Ranking 5 shapes of H₅⁴⁺

Shape I: Sites 1–5 are fixed at (0,0,0), (1,1,0), (1,1,2), (2,1,1) and (3,2,1), in units of 2.8/√2.
Shape II: Sites 1–5 are fixed in the xy plane at (0,0), (0,1), (1,1), (2,0) and (2,1), in units of 2.8.
Shape III: Sites 1–5 are fixed at (0,1,2), (1,0,1), (2,1,0), (3,2,1) and (4,3,2), in units of 2.8/√3.
Shape IV: Sites 1–5 are fixed at (0,0,1), (1,1,0), (1,1,2), (2,2,1) and (3,3,2), in units of 2.8/√3.
Shape V: Sites 1–5 are fixed at (0,0,1), (1,1,0), (2,2,1), (3,3,2) and (4,4,3), in units of 2.8/√3.
Each site holds a proton. An electron in ℝ³ has H = −½Δ − Σ Zᵢ/rᵢ in atomic units, Zᵢ being the 5 charges and rᵢ its distances to them. How do I, II, III, IV and V rank by the ground energy E, and by E + U with the nuclear repulsion U?

Bounds are rounded outwards (lower ones down, upper ones up). Differences and the percentage come from the printed bounds.

First, each one's point group, its repulsion, and the upper bound from an atomic orbital exp(−Zᵢrᵢ) on the best site:
I (C₁): U = 4/2.8 + 1/√15.68 + 4/√23.52 + 1/√54.88 is in [2.640882, 2.640883]. Site 4 feels the potential 3/2.8 + 1/4.85 ≈ 1.28, and gives E ≤ −1.76.
II (C₂v): U = 4/2.8 + 2/√15.68 + 2/5.6 + 2/√39.2 is in [2.610228, 2.610229]. Site 3 feels the potential 2/2.8 + 2/3.96 ≈ 1.22, and gives E ≤ −1.70.
III (C₁): U = 4/2.8 + 2/√(62.72/3) + 1/√(86.24/3) + 1/5.6 + 1/√(148.96/3) + 1/√(156.8/3) is in [2.511298, 2.511299]. Site 4 feels the potential 2/2.8 + 1/4.57 + 1/5.36 ≈ 1.12, and gives E ≤ −1.60.
IV (Cs): U = 5/2.8 + 1/√(31.36/3) + 2/√(62.72/3) + 1/5.6 + 1/√(148.96/3) is in [2.852903, 2.852904]. Site 4 feels the potential 3/2.8 + 1/4.57 ≈ 1.29, and gives E ≤ −1.77.
V (Cs): U = 4/2.8 + 1/√(62.72/3) + 2/5.6 + 1/√(148.96/3) + 1/8.4 + 1/√94.08 is in [2.368478, 2.368479]. Site 3 feels the potential 2/2.8 + 1/4.57 + 1/5.6 ≈ 1.11, and gives E ≤ −1.60.

By Lieb's monotonicity theorem, E can't fall if none of the 10 distances shrinks.
E(II) ≤ E(V): sending II's sites 1–5 to V's 1, 2, 3, 5, 4 stretches R₁₃ from 3.96 to 4.57, R₁₄ from 5.6 to 9.70, R₁₅ from 6.26 to 7.05, R₂₄ from 6.26 to 8.4 and R₃₄ from 3.96 to 5.6.
E(III) ≤ E(V): going from one to the other stretches R₁₄ from 5.36 to 7.05, R₁₅ from 7.23 to 9.70, R₂₄ from 4.57 to 5.6 and R₂₅ from 7.05 to 8.4.
E(IV) ≤ E(III): sending IV's sites 1–5 to III's 2, 1, 3, 4, 5 stretches R₂₃ from 3.23 to 4.57, R₂₄ from 2.8 to 5.36, R₂₅ from 5.6 to 7.23 and R₃₅ from 4.57 to 5.6.

Write E = −k²/2. Relative to −½Δ + k²/2, each k/rᵢ has the eigenvalue 1/n on the nth shell of Sturmians (hydrogen orbitals with exponent k) about its site. Raising these to 1/(N+1) past shell N can only strengthen the attraction, and dropping them only weaken it, so finite matrices enclose E (Birman–Schwinger). The table has these enclosures, and how many of the 10 pairs they order.
N | I | II | III | IV | V | by E | by E+U | time
2 | [−2.76, −1.07] | [−2.76, −1.04] | [−2.76, −1.02] | [−2.77, −1.18] | [−2.76, −0.97] | 0 | 0 | 0.1 s
4 | [−1.96, −1.60] | [−1.92, −1.52] | [−1.90, −1.46] | [−2.03, −1.71] | [−1.88, −1.36] | 0 | 0 | 0.1 s
6 | [−1.870, −1.793] | [−1.810, −1.725] | [−1.78, −1.65] | [−1.953, −1.880] | [−1.73, −1.55] | 6 | 4 | 0.4 s
9 | [−1.851, −1.830] | [−1.788, −1.764] | [−1.747, −1.718] | [−1.936, −1.917] | [−1.685, −1.644] | 10 | 9 | 3.4 s

N = 9 leaves open I/III in E + U. The ground state is invariant under its point group, and the same shells give a floor ρ under the second invariant level. So an invariant Gaussian trial function with variance σ² has Temple's E ≥ ⟨H⟩ − σ²/(ρ − ⟨H⟩).
I: 565 functions (22 s) give E ≤ ⟨H⟩ ≤ −1.8430779 and σ² ≤ 1.94×10⁻⁵; with ρ = −1.62, E(I) ≥ −1.8430779 − 1.94×10⁻⁵/0.2230779 ≥ −1.843165.
III: 565 functions (18 s) give E ≤ ⟨H⟩ ≤ −1.736315 and σ² ≤ 2.81×10⁻⁵; with ρ = −1.61, E(III) ≥ −1.736315 − 2.81×10⁻⁵/0.126315 ≥ −1.73654.

With the best bounds above, the differences in E are I − IV in [0.073, 0.093], II − I in [0.055, 0.080], III − II in [0.027, 0.052] and V − III in [0.051, 0.093]. So IV < I < II < III < V. The widest enclosure is 18% of the least difference between IV and V, 0.232. The differences in E + U are III − V in [0.050, 0.092], I − III in [0.02273, 0.02305], II − I in [0.024, 0.049] and IV − II in [0.070, 0.114]. So V < III < I < II < IV. I beats II although its nuclei repel more.